A wire network of seven cells at flux 1/3 per square

· 1 · ·
2 2 3 4
5 2 6 7

Equal digits mark the unit squares of one cell, and thin wires follow the cells' outlines. With f = 1/3 flux quanta per square, bound the lowest eigenvalue λ of (−i d/ds − a)², where a is the vector potential along a wire and junctions are Kirchhoff. In a superconductor, λ sets the Little–Parks shift of Tc.

Bounds are rounded outwards (lower ones down, upper ones up). Percentages come from the printed bounds.

From the picture's lower left corner, the junctions are at A(1, 2), B(2, 2), C(3, 2), D(0, 1), E(2, 1), F(3, 1), G(4, 1), H(1, 0), I(2, 0), J(3, 0). A ring of length P whose flux is δ from an integer costs at least (2πδ/P)². Share out each wire's kinetic energy among rings:

cells enclosed | wires | P | flux | level | share | share×level ≥
1 | AB AB′ | 4 | 1/3 | π²/36 | 1/4 | 0.0685
3 | BC BE CF EF | 4 | 1/3 | π²/36 | 1/4 | 0.0685
4 | CF CG FG | 4 | 1/3 | π²/36 | 1/4 | 0.0685
5 | DH DH′ | 4 | 1/3 | π²/36 | 1/4 | 0.0685
6 | EF EI FJ IJ | 4 | 1/3 | π²/36 | 1/4 | 0.0685
7 | FG FJ GJ | 4 | 1/3 | π²/36 | 1/4 | 0.0685
2, 5 | AB AD BE DH′ EI HI | 8 | 4/3 | π²/144 | 3/4 | 0.0514
1, 2, 3, 4, 6, 7 | AB′ AD BC CG DH GJ HI IJ | 14 | 8/3 | π²/441 | 1/4 | 0.0055

No wire's shares may exceed 1 in all, and each wire collects share×level from every ring through it. The phase θ is for later.

wire | cells beside it | ℓ | θ = 2πf∫x dy | share used | cost per probability
AB | 1, 2 | 1 | 0 | 1 | 0.0685 + 0.0514 = 0.1199
AB′ | 1 | 3 | −2π/3 | 1/2 | 0.0685 + 0.0055 = 0.0740
AD | 2 | 2 | 0 | 1 | 0.0514 + 0.0055 = 0.0569
BC | 3 | 1 | 0 | 1/2 | 0.0685 + 0.0055 = 0.0740
BE | 2, 3 | 1 | −4π/3 | 1 | 0.0685 + 0.0514 = 0.1199
CF | 3, 4 | 1 | −2π | 1/2 | 0.0685 + 0.0685 = 0.1370
CG | 4 | 2 | −8π/3 | 1/2 | 0.0685 + 0.0055 = 0.0740
DH | 2, 5 | 2 | −2π/3 | 1/2 | 0.0685 + 0.0055 = 0.0740
DH′ | 5 | 2 | 0 | 1 | 0.0685 + 0.0514 = 0.1199
EF | 3, 6 | 1 | 0 | 1/2 | 0.0685 + 0.0685 = 0.1370
EI | 2, 6 | 1 | −4π/3 | 1 | 0.0685 + 0.0514 = 0.1199
FG | 4, 7 | 1 | 0 | 1/2 | 0.0685 + 0.0685 = 0.1370
FJ | 6, 7 | 1 | −2π | 1/2 | 0.0685 + 0.0685 = 0.1370
GJ | 7 | 2 | −8π/3 | 1/2 | 0.0685 + 0.0055 = 0.0740
HI | 2 | 1 | 0 | 1 | 0.0514 + 0.0055 = 0.0569
IJ | 6 | 1 | 0 | 1/2 | 0.0685 + 0.0055 = 0.0740

The cheapest wire bounds the whole, so λ ≥ 0.0569, set by AD and HI. From above, London's trial state has constant modulus. If its phase winds (0, 1, 0, 0, 0, 1, 0) times around the cells, its loop currents 2πj obey Kirchhoff's equations, with lengths as resistances and winding − flux as the source:

4j₁ − j₂ = −1/3
−j₁ + 8j₂ − j₃ − 2j₅ − j₆ = 1 − 1
−j₂ + 4j₃ − j₄ − j₆ = −1/3
−j₃ + 4j₄ − j₇ = −1/3
−2j₂ + 4j₅ = −1/3
−j₂ − j₃ + 4j₆ − j₇ = 1 − 1/3
−j₄ − j₆ + 4j₇ = −1/3

Thus j ≈ (−0.09201, −0.03472, −0.09635, −0.12934, −0.10069, 0.11198, −0.08767), and Σj×(right side) ≈ 0.2433. Times 4π², over the total length 23, this gives λ ≤ 0.4177. The windings (0, 1, 0, 0, 0, 0, 1) give the next-lowest value, 0.4654.

Solving on each wire gives an exact count. The levels below k² number Σ⌊kℓ/π⌋ plus the negative pivots of the Hermitian matrix with diagonal Σ cot kℓ and off-diagonals −Σexp(iθ)/sin kℓ.

Here every kℓ is below π, so only the pivots count.

k | pivots, A to J | count
0.5185 | 2.36, 3.98, 3.07, 0.953, 3.54, 4.73, 1.91, 1.31, 0.818, 0.0030 | 0
0.5186 | 2.36, 3.98, 3.07, 0.952, 3.54, 4.73, 1.91, 1.31, 0.810, −0.022 | 1

The count gives 0.26884 ≤ λ ≤ 0.26895. The rings reach 21% of that upper bound, and London's exceeds it by 55%.

The three methods at this and other fields:

flux f | rings' bound, best shares | λ | London's bound | windings
1/20 | 0.0150 | 0.0265 to 0.0266 | 0.0269 | (0, 0, 0, 0, 0, 0, 0)
1/10 | 0.0513 | 0.0967 to 0.0968 | 0.108 | (0, 0, 0, 0, 0, 0, 0)
1/5 | 0.0712 | 0.138 to 0.139 | 0.173 | (0, 1, 0, 0, 0, 0, 0)
3/10 | 0.0986 | 0.225 to 0.226 | 0.373 | (0, 1, 0, 0, 0, 1, 0)
1/3 | 0.0601 | 0.26884 to 0.26895 | 0.418 | (0, 1, 0, 0, 0, 1, 0)
2/5 | 0.0877 | 0.343 to 0.344 | 0.504 | (0, 1, 0, 1, 0, 1, 0)
1/2 | 0.137 | 0.378 to 0.379 | 0.506 | (0, 2, 0, 1, 0, 1, 0)